Spectral gap of a quantum graph with eleven vertices and 13 wires

The wires are AC, AE, FJ of length 1; AB, BG, GK of length 2; EG of length 3; BH, CD, CE, CF, DF, DI of length 4. The Hamiltonian is −d²/dx², with ψ continuous and outgoing slopes that add up to zero at each vertex, so λ₁ = 0. Bound the gap λ₂. Which wire's length matters most?

Bounds are rounded outwards (lower ones down, upper ones up). Percentages and ratios come from the printed bounds.

Cutting BH, DI, FJ or GK disconnects the graph, so rearrangement compares it only with an interval of the same length 36 (Nicaise): λ₂ ≥ π²/1296 ≥ 0.00761.

From above, take ψ linear on each wire, with A = −3, B = −7, C = 0, D = 8, E = −4, F = 6, G = −7, H = −9, I = 11, J = 6, K = −8.

wire | ℓ | ∫ψ′² | ∫ψ | ∫ψ²
AB | 2 | 8 | −10 | 158/3
AC | 1 | 9 | −3/2 | 3
AE | 1 | 1 | −7/2 | 37/3
BG | 2 | 0 | −14 | 98
BH | 4 | 1 | −32 | 772/3
CD | 4 | 16 | 16 | 256/3
CE | 4 | 4 | −8 | 64/3
CF | 4 | 9 | 12 | 48
DF | 4 | 1 | 28 | 592/3
DI | 4 | 9/4 | 38 | 364
EG | 3 | 3 | −33/2 | 93
FJ | 1 | 0 | 6 | 36
GK | 2 | 1/2 | −15 | 338/3
all | 36 | 219/4 | −1/2 | 1381

With its mean removed, λ₂ ≤ (219/4)/(1381 − (−1/2)²/36) = 7884/198863 ≤ 0.03965.

On all such functions, ∫ψ′² − 0.039∫ψ² has the diagonal (2.448, 1.146, 1.581, 0.594, 1.479, 1.383, 1.242, 0.198, 0.198, 0.987, 0.474) and the off-diagonals −1.0065 for ℓ = 1, −0.513 for ℓ = 2, −0.3528 for ℓ = 3 and −0.276 for ℓ = 4. Of its pivots 2.45, 1.04, 1.12, 0.526, 0.484, 0.908, 0.238, −0.242, 0.158, 0.498, 0.0081, one is negative, so these functions' gap exceeds 0.039. The rest of a general ψ vanishes at the vertices, adds its energy without a cross term, and costs at least π²/16. By Cauchy–Schwarz, 1/λ₂ ≤ 1/0.039 + 16/π², so λ₂ ≥ 0.03668. Dividing the wires into equal elements, the same two arguments give:

length | nodes | lower | upper | width/upper | time
1 | 34 | 0.03776 | 0.03792 | 0.42% | 3 ms
1/2 | 70 | 0.037784 | 0.037821 | 0.098% | 3 ms
1/4 | 142 | 0.0377895 | 0.0377987 | 0.024% | 10 ms
1/8 | 286 | 0.0377907 | 0.0377931 | 0.0064% | 70 ms

On a wire of length ℓ, a solution of energy k² is fixed by its end values, which allows an exact count. The number of levels below k² is Σ⌊kℓ/π⌋ plus the number of negative Gaussian pivots of the vertex matrix with diagonal Σ cot kℓ and off-diagonals −1/sin kℓ.

Here every kℓ is below π, so only the pivots count.

k | pivots, A to K | count
0.19439 | 12.6, 5.35, 5.78, 2.70, 2.48, 4.63, 1.20, −1.32, 0.797, 2.54, 0.00050 | 1
0.1944 | 12.6, 5.35, 5.78, 2.70, 2.48, 4.63, 1.20, −1.32, 0.796, 2.54, −2.1×10⁻⁵ | 2

The count alone gives 0.0377874 ≤ λ₂ ≤ 0.0377914, and its lower bound is 5.0 times the first one. The elements' best lower bound is sharper, so in all 0.0377907 ≤ λ₂ ≤ 0.0377914.

Shortening a wire cannot lower λ₂. Here each in turn loses a length of 1/2.

wire | trial ψ at its vertices | new λ₂ ≥ | new λ₂ ≤ | change of midpoint
CD | 0, 8 | 0.039554 | 0.039555 | +4.7%
CF | 0, 6 | 0.038784 | 0.038785 | +2.6%
AB | −3, −7 | 0.039418 | 0.039419 | +4.3%
CE | 0, −4 | 0.038163 | 0.038164 | +0.99%
AC | −3, 0 | 0.041070 | 0.041071 | +8.7%
DI | 8, 11 | 0.039312 | 0.039313 | +4.0%
EG | −4, −7 | 0.038623 | 0.038624 | +2.2%
BH | −7, −9 | 0.038916 | 0.038917 | +3.0%
DF | 8, 6 | 0.038601 | 0.038602 | +2.1%
AE | −3, −4 | 0.038142 | 0.038143 | +0.93%
GK | −7, −8 | 0.038508 | 0.038509 | +1.9%
BG | −7, −7 | 0.038436 | 0.038437 | +1.7%
FJ | 6, 6 | 0.038252 | 0.038253 | +1.2%

Among these, the largest rise is 8.7%, for AC.